Spin-polarized electrons in the n = 2 Landau level at ν = 1/4 with Thomas–Fermi repulsion: bounds in the thermodynamic limit

Spin-polarized electrons are restricted to the n = 2 Landau level of the infinite plane, at filling ν = 1/4. In units of the magnetic length ℓ and e²/ℓ, the potential's Fourier transform is 2πf(q)/q with f = q/(2 + q), the level's form factor is F(q) exp(−q²/4) with F = 1 − q² + (1/8) q⁴, and a uniform background cancels the q = 0 term. Bound e, the least energy per particle of a translation-invariant state.

Bounds are rounded outwards (lower ones down, upper ones up). Gaps come from the printed numbers.

A full level has the exchange energy −X, with X = ½∫ f F² exp(−q²/2) dq ≈ 0.115415 (rounded up), and uniform Hartree–Fock has e₀ = −νX ≈ −0.02885. Fourier components b_G of the local filling add Σ b_G² U(G)/(2ν), where U is the direct minus the exchange potential. These periodic states (the crystals are triangular), averaged over translations, bound e from above. Each shows its first shells with |b_G| > 0.002, with U at the unrounded G, and r collects the other shells and the rounding.
Stripes of wave number 1.05, G ≈ 1.05, 2.10, 3.15: e₀ + 2·[2·0.225²·(−0.041) + 2·0.159²·(−0.016) + 2·0.075²·(−0.018) + r] ≤ −0.039, with r ≈ 5×10⁻⁶.
Electron crystal, G ≈ 1.35, 2.33, 2.69: e₀ + 2·[6·0.159²·(−0.024) + 6·0.064²·(−0.020) + 6·0.041²·(−0.020) + r] ≤ −0.037, with r ≈ −5×10⁻⁶.
Two-electron bubbles, G ≈ 0.95, 1.65, 1.90: e₀ + 2·[6·0.154²·(−0.040) + 6·0.041²·(−0.010) + 6·0.009²·(−0.011) + r] ≤ −0.04177, with r ≈ −0.000663.
Three-electron bubbles, G ≈ 0.78, 1.35, 1.56: e₀ + 2·[6·0.153²·(−0.022) + 6·0.037²·(−0.024) + 6·0.005²·(−0.013) + r] ≤ −0.036, with r ≈ −0.0007.

The pair projector on relative angular momentum m has the Fourier transform 4π L_m(q²) exp(−q²/2), with Laguerre's L_m. A positive-definite interaction costs at least its Hartree energy less its self-energy, which for that projector is ν − (−1)^m per particle. Pairs with even m don't occur, so their energies can be changed freely, and the others can be lowered. So add any pair energies w_m with w_m ≤ 0 for odd m and P(q) = f F² + 2q Σ w_m L_m(q²) ≥ 0 for q ≥ 0. Then e ≥ −X − (3/4) Σ_even w_m + (5/4) Σ_odd w_m.
With w₀, …, w₆ = −0.04419, 0, −0.0262, −0.0062, −0.03783, −0.00453, 0.00001, Σ w_m L_m(x) = −0.11894 + 0.24491 x − 0.31693 x²/2! + 0.20262 x³/3! − 0.06033 x⁴/4! + 0.00447 x⁵/5! + 0.00001 x⁶/6!, at x = q². An exact root count shows P ≥ 0, with local minima of 2.0×10⁻⁵ at q ≈ 1.12, 0.00011 at q ≈ 2.36 and 0.0044 at q ≈ 3.70. So e ≥ −0.115415 + (−3/4)·(−0.10821) + (5/4)·(−0.01073) ≥ −0.04767.
With w₀, …, w₈ = −0.04638, 0, −0.0272, −0.00716, −0.03925, −0.00551, −0.00094, 0, 0.00013, Σ w_m L_m(x) = −0.12631 + 0.26503 x − 0.34974 x²/2! + 0.23078 x³/3! − 0.0718 x⁴/4! + 0.00387 x⁵/5! + 0.0027 x⁶/6! − 0.00104 x⁷/7! + 0.00013 x⁸/8!, at x = q². An exact root count shows P ≥ 0, with local minima of 1.8×10⁻⁶ at q ≈ 1.17, 0.00014 at q ≈ 2.28, 0.00061 at q ≈ 3.40 and 0.13 at q ≈ 4.68. So e ≥ −0.115415 + (−3/4)·(−0.11364) + (5/4)·(−0.01267) ≥ −0.04603.

The table gives nearly the best such bound, with w_m to six places, as more m are used, so its rows are separate certificates that can beat the more coarsely rounded working above. It also describes the dual optimum (uncertified): the rings where P = 0, which carry all its structure factor, and its pairs per particle in each channel, which would be 1/2 without correlations.
m ≤ | e ≥ | gap | first rings, q | pairs, m = 1, 3, … | time
0 | −0.11542 | 570% | – | – | 30 ms
2 | −0.11542 | 570% | – | – | 0.1 s
4 | −0.11542 | 570% | – | – | 0.1 s
6 | −0.04765 | 46% | 1.12, 2.36, 3.70 | 0.36, 0, 0 | 0.4 s
8 | −0.04602 | 33% | 1.17, 2.28, 3.40 | 0.25, 0, 0, 0.05 | 0.3 s
12 | −0.04601 | 33% | 1.17, 2.28, 3.39 | 0.25, 0, 0, 0.06 | 0.4 s
20 | −0.04590 | 32% | 1.16, 2.23, 2.85 | 0.26, 0, 0, 0.21 | 0.6 s
32 | −0.04588 | 32% | 1.16, 2.22, 2.78 | 0.26, 0, 0, 0.30 | 1 s
So −0.04588 ≤ e ≤ −0.04177, with the lower bound from the row m ≤ 32, whose own certificate isn't printed. Gaps are shares of e₀ − (−0.04177) = 0.01292, and include the trial state's error.

Other fillings, with m ≤ 20:
ν | e ≥ | e ≤ | best state tried
1/6 | −0.03457 | −0.03198 | electron crystal
1/3 | −0.05640 | −0.05013 | two-electron bubbles
2/5 | −0.06454 | −0.05662 | three-electron bubbles
1/2 | −0.07385 | −0.06648 | stripes of wave number 1